Stability against breakup of p p K⁻ π⁻ μ⁻

Five point charges move in continuous three-dimensional space, with H = Σ pᵢ²/2mᵢ + Σᵢ<ⱼ qᵢqⱼ/rᵢⱼ and ħ = 1. Particles 1 to 5 are p, p, K⁻, π⁻, μ⁻, with charges +1, +1, −1, −1, −1 and masses 8.88, 8.88, 4.672, 1.321, 1 in muon masses, so that energies are in muonic hartree. Only Coulomb forces act, and nothing decays. E is the bottom of the spectrum, at zero total momentum, with identical particles symmetric in space. Labels such as 13 name groups of particles. Is there a bound state, and by how much?

All bounds are rounded outwards (lower ones down, upper ones up). Percentages come from the printed numbers and, except the first trial function's, are rounded down.

By the HVZ theorem the continuum starts at the lowest breakup into two fragments. A trial energy proves binding only against lower bounds on those. A fragment with no attraction counts as 0, and a pair with attraction −g/r and ν = 1/mᵢ + 1/mⱼ has −g²/(2ν). Triples are bounded below by a verified local energy (Barta) or by their pairs, and quadruples by a splitting into triples or by H₂'s clamped-nuclei curve. Upper bounds come from Gaussians or from their own breakups. Rounded outwards:
13 (p K⁻), 23: g = 1, ν = 1/8.88 + 1/4.672, energy [−1.53068, −1.53067]
14 (p π⁻), 24: g = 1, ν = 1/8.88 + 1/1.321, energy [−0.57497, −0.57496]
15 (p μ⁻), 25: g = 1, ν = 1/8.88 + 1, energy [−0.44940, −0.44939]
123 (p p K⁻): [−1.62970, −1.61800], at least 5.7% below its pair 13
124 (p p π⁻): [−0.62927, −0.62737], at least 9.1% below its pair 14
125 (p p μ⁻): [−0.49590, −0.49438], at least 10% below its pair 15
134 (p K⁻ π⁻), 234: [−1.53324, −1.53067], not shown to be below its pair 13
135 (p K⁻ μ⁻), 235: [−1.53344, −1.53067], not shown to be below its pair 13
145 (p π⁻ μ⁻), 245: [−0.57663, −0.57496], not shown to be below its pair 14
1234 (p p K⁻ π⁻): [−2.48992, −2.20205]
1235 (p p K⁻ μ⁻): [−2.33493, −2.07402]
1245 (p p π⁻ μ⁻): [−1.29306, −1.09553]
1345 (p K⁻ π⁻ μ⁻), 2345: [−1.53285, −1.53067]

The breakups, up to symmetry, are:
fragments | their charges | energy
1234 + 5 | 0, −1 | [−2.48992, −2.20205]
145 + 23 | −1, 0 | [−2.10731, −2.10563]
135 + 24 | −1, 0 | [−2.10841, −2.10563]
1235 + 4 | 0, −1 | [−2.33493, −2.07402]
134 + 25 | −1, 0 | [−1.98264, −1.98006]
123 + 45 | +1, −2 | [−1.62970, −1.61800]
1345 + 2 | −2, +1 | [−1.53285, −1.53067]
1245 + 3 | 0, −1 | [−1.29306, −1.09553]
124 + 35 | +1, −2 | [−0.62927, −0.62737]
125 + 34 | +1, −2 | [−0.49590, −0.49438]
345 + 12 | −3, +2 | 0
The threshold is in [−2.48992, −2.20205].

A first trial function is exp(−Σ aᵢⱼrᵢⱼ²), with a₁₃ = a₂₃ = 1.2, a₁₄ = a₂₄ = 0.16, a₁₅ = a₂₅ = 0.0015 and the rest zero. Its kinetic energy is (3/2)Σaν ≈ (3/2)(2 × 1.2 × 0.3267 + 2 × 0.16 × 0.8696 + 2 × 0.0015 × 1.113) ≈ 1.599. Each ⟨1/r⟩ is √(8/(πΩ)), where Ω is the pair's resistance in a network of conductances aᵢⱼ: Ω₁₂ = 1.469, Ω₁₃ = Ω₂₃ = 0.7839, Ω₁₄ = Ω₂₄ = 3.492, Ω₁₅ = Ω₂₅ = 333.7, Ω₃₄ = 3.542, Ω₃₅ = 333.8, Ω₄₅ = 336.5. The potential energy is 1.317 − 2 × 1.802 − 2 × 0.8540 − 2 × 0.08736 + 0.8479 + 0.08734 + 0.08699 ≈ −3.147. The total, about −1.548, is 38% short of −2.48992.

Sums of such Gaussians, symmetrized and with every aᵢⱼ locally optimized as a random search adds terms, under a growing cap on their widths, give in ball arithmetic the upper bounds U. Margins are relative, and rounded down.
Gaussians | U | margin below −2.48992 | below −2.20205 (no proof) | seconds
1 | −1.818 | −27.0% | −17.5% | 0.1
4 | −2.100 | −15.7% | −4.64% | 0.5
12 | −2.181 | −12.5% | −0.956% | 1.4
35 | −2.19967 | −11.7% | −0.109% | 3.0
100 | −2.20194 | −11.6% | −0.00500% | 7.6
300 | −2.20216 | −11.6% | 0.00499% | 40

The best U is 1.1×10⁻⁴ below the fragments' own upper bound, but two upper bounds prove nothing. Binding stays unproved until 1234 + 5 and 1235 + 4 can be shown to lie above −2.20216. A separate splitting of H into triples gives E ≥ −3.1205, so the binding energy is at most 0.919.

In the last trial state (⟨1/r⟩ is rounded so as to raise the energy, and ⟨r⟩ is uncertified):
pairs | qᵢqⱼ | ⟨1/r⟩ | ⟨r⟩ | ⟨r⟩ of the pair alone
12 | +1 | 1.0892 | 1.17 | –
13, 23 | −1 | 2.1591 | 0.806 | 0.490
14, 24 | −1 | 0.99597 | 1.47 | 1.30
15, 25 | −1 | 0.0072158 | 177 | 1.67
34 | +1 | 0.81661 | 1.63 | –
35 | +1 | 0.0072155 | 177 | –
45 | +1 | 0.0072138 | 177 | –